Gap of a frustration-free condensate with 3 modes

N bosons with annihilators a, b, c have the Hamiltonian H/N, where H = 2B₁†B₁ + B₂†B₂ + 2B₃†B₃ + 2B₄†B₄ + B₅†B₅ + 2B₆†B₆ and
B₁ = 2a² − ab
B₂ = 2a² − bc
B₃ = ab − bc
B₄ = ab − 2c²
B₅ = 4ac − b²
B₆ = b² − 2bc
Bound the least nonzero level Δ as N → ∞.

All bounds are rounded outwards (lower ones down, upper ones up). The percentage width comes from the printed bounds.

H is a sum of positive terms hᵢⱼ, one for each pair of particles. On monomials in the creation operators it acts by differentiation, and is an integer matrix. Two particles: H = [[24,−4,0,0,−2,0], [−8,6,0,0,−2,−8], [0,0,16,−8,0,0], [0,0,−4,6,−4,0], [−4,−2,0,−8,11,0], [0,−4,0,0,0,16]] on a²,ab,ac,b²,bc,c². So a pair term has norm at most 26.23.

Upper bounds. A condensate φ on which every B vanishes has zero energy. Move one boson to an eigenvector of the weighted sum of ∇B∇Bᵀ/|φ|². That state is an eigenstate of H/N up to an error of order 1/√N, so each nonzero eigenvalue x is at least Δ. For example, by amplitudes a:b:c,
1:2:1 has [[56,−20,−16], [−20,29,−38], [−16,−38,92]]/6, x(2x² − 59x + 408) = 0, so Δ ≤ (59 − √217)/4 ≤ 11.0673.

Lower bounds. H² sums products of pair terms that coincide (≥ 0), share one particle (T) or are disjoint (R ≥ 0). If T + tR ≥ κH for n particles and some fixed t, averaging over the n-subsets of N particles gives T + tR(n − 3)/(N − 3) ≥ κH(N − 2)/(n − 2). For large N the left side is at most H², so Δ ≥ κ/(n − 2). For n = 3, κ is the least generalized eigenvalue away from the zero mode. On the class of connected states on which H acts:
a³,a²b,a²c,ab²,abc,ac²,b³,b²c,bc²,c³: H = [[72,−8,0,0,−2,0,0,0,0,0], [−24,36,0,−8,−2,−8,0,−4,0,0], [0,0,56,−8,−4,0,0,0,−4,0], [0,−8,−8,18,−4,0,0,−4,−8,0], [−12,−4,−8,−8,33,0,−24,0,−4,−24], [0,−8,0,0,0,48,0,−8,0,0], [0,0,0,0,−4,0,18,−8,0,0], [0,−4,0,−4,0,−8,−24,28,−8,0], [0,0,−4,−8,−2,0,0,−8,38,0], [0,0,0,0,−4,0,0,0,0,48]], T = [[3552,−624,16,64,−132,32,48,32,8,48], [−1872,816,80,−184,−40,−464,96,−36,72,48], [48,80,2056,−352,−232,0,96,48,−172,0], [192,−184,−352,256,−72,96,144,−52,−192,96], [−792,−80,−464,−144,828,16,−696,192,−152,−1416], [96,−464,0,96,8,1568,192,−400,0,0], [48,32,32,48,−116,64,312,−232,80,96], [96,−36,48,−52,96,−400,−696,706,−376,0], [24,72,−172,−192,−76,0,240,−376,978,0], [48,16,0,32,−236,0,96,0,0,1536]], κ = 0.9607
So Δ ≥ 0.960.

Lower bounds on Δ as n grows. Knabe's version uses only the n-particle gap ε and the pair term's norm, and the other columns are κ/(n − 2):
n | largest matrix | gap ε of H ≥ | Knabe (ε − 26.23)/(n − 2) | t = 0 | t = 1 | t = 100 | seconds
3 | 10 | 12.92 | none | 0.960 | 0.960 | 0.960 | 0.02
4 | 15 | 24.62 | none | 3.35 | 5.26 | 10.87 | 0.03
5 | 21 | 36.5 | 3.42 | 4.65 | 7.04 | 10.986 | 0.03
7 | 36 | 59.56 | 6.666 | 5.85 | 8.60 | 11.029 | 0.03
10 | 66 | 93.3 | 8.38 | 6.64 | 9.51 | 11.045 | 0.05
15 | 136 | 148.9 | 9.43 | 7.23 | 10.10 | 11.054 | 0.09
25 | 351 | 259.8 | 10.1 | 7.69 | 10.52 | 11.0605 | 0.6

So 11.0605 ≤ Δ ≤ 11.0673, a width of 0.061% of the upper bound. A worst state (uncertified) at n = 25, t = 100 has mean composition 19:65:16%, against 17:67:17% (100% in all before rounding) for the best condensate above.